Bound states of a waveguide junction with four leads

· · · ↑ · ·
· · · A B ·
· · · · C →
D E F G H ·
I J K L M N
· · O P · ↓
· · · ↓ · ·

The lettered columns are 1, 1, 3, 3, 2 and 2 wide, and the rows, from the top, 1, 1, 3, 1 and 1 high. Each arrow continues its row or column to infinity. With hard walls, bound the eigenvalues λₙ of −∇² below the continuum.

Bounds are rounded outwards (lower ones down, upper ones up). Gaps and binding energies come from the printed numbers.

The leads are 1, 2 and 3 wide, so the continuum's edge is π²/9 = 1.096623. Hersch's method gives each shared border its own number p, and adds p∫ψ² over that border to the energy on one side and −p∫ψ² on the other, which changes nothing in total. Each piece then separates into intervals with these Robin coefficients at their ends (∞ at walls), and λ₁ is at least the lowest piece's level. The table gives each interval's two coefficients and its ground state, with rounded constants and coordinates measured within the piece, and adds up the exact levels, each rounded down.

piece | x ends: ground state | y ends: ground state | level ≥
A | (∞, −1.83): sinh(1.83x) | (∞, 0.79): sin(1.95y) | −3.349 + 3.821 = 0.472
B | (1.83, ∞): sin(1.27(2−x)) | (−1.35, ∞): sinh(1.06(1−y)) | 1.607 − 1.127 = 0.480
C | (∞, 3.07): sin(1.36x) | (−1.19, 1.35): sinh(1.17(1−y) + 1.3) | 1.855 − 1.379 = 0.476
D | (∞, −1.04): sinh(0.348x) | (0.72, ∞): sin(0.773(3−y)) | −0.121 + 0.598 = 0.477
E | (1.04, −0.54): sinh(0.230x + 0.22) | (0.49, ∞): sin(0.722(3−y)) | −0.053 + 0.521 = 0.468
F | (0.54, −0.05): sin(0.300x + 0.51) | (0.18, ∞): sin(0.618(3−y)) | 0.089 + 0.382 = 0.471
G | (0.05, 0.4): cos(0.338x − 0.15) | (0.13, ∞): sin(0.595(3−y)) | 0.114 + 0.354 = 0.468
H | (−0.4, ∞): sin(0.380(2−x)) | (0.4, 1.19): sin(0.576(3−y) + 0.45) | 0.144 + 0.331 = 0.475
I | (∞, −1.1): sinh(0.553x) | (∞, −0.72): sin(0.891y) | −0.307 + 0.794 = 0.487
J | (1.1, −0.97): sinh(0.949x + 1.3) | (∞, −0.49): sin(1.18y) | −0.901 + 1.382 = 0.481
K | (0.97, −0.12): sin(0.297x + 0.30) | (0.78, −0.18): cos(0.618y − 0.90) | 0.087 + 0.381 = 0.468
L | (0.12, 1.07): sin(0.469(3−x) + 0.41) | (0.47, −0.13): cos(0.500y − 0.75) | 0.220 + 0.250 = 0.470
M | (−1.07, 2.04): sinh(1.06(2−x) + 0.58) | (∞, −0.4): sin(1.26y) | −1.125 + 1.598 = 0.473
N | (−2.04, ∞): sinh(2.04(2−x)) | (1.41, ∞): sin(2.15(1−y)) | −4.157 + 4.626 = 0.469
O | (∞, −0.47): sinh(0.385x) | (∞, −0.78): sin(0.795y) | −0.149 + 0.631 = 0.482
P | (0.47, ∞): sin(0.717(3−x)) | (0.79, −0.47): sinh(0.215y + 0.28) | 0.514 − 0.047 = 0.467

The leads at A and P, with p = −0.79, have π²/9 − 0.79² ≥ 0.472, the lead at C, with p = −3.07, has π² − 3.07² ≥ 0.444 and the lead at N, with p = −1.41, has π²/4 − 1.41² ≥ 0.479. So λ₁ ≥ 0.444.

Cutting off a lead 1.5 widths down with a Robin wall of coefficient κ leaves a tail that costs at least its threshold minus κ². So λₙ is at least the smaller of that and the cut region's n-th level, which finite elements bound by Lehmann–Goerisch. The same functions, with tails that decay at the rate κ, give upper bounds. Binding is the edge minus the upper bound.

n | widest lead's κ | lower | upper | binding/edge | gap/binding
1 | 0.7749 | 0.495996 | 0.496000 | 54.8% | 0.00067%
2 | 0.4743 | 0.871551 | 0.871559 | 20.5% | 0.0036%

Neumann cuts at the arrows' tails (Robin ones in narrower leads) leave level 3 at or above 1.217, so exactly two levels lie below the edge. The maps give the trial probabilities in percent (uncertified), with the sign of ψ, or ± where both signs matter.

n = 1, with 1% in the leads:
 ·  ·  · <1 <1  ·
 ·  ·  ·  · <1  ·
<1  2 28 34  3  ·
<1 <1 10 14  1 <1
 ·  ·  2  5  ·  ·

n = 2, with 2% in the leads:
  ·   ·   ·  <1  <1   ·
  ·   ·   ·   ·  <1   ·
 +2 +10 +34 −21 −10   ·
 <1  +1  +8  −7  −1  <1
  ·   ·  +1  −3   ·   ·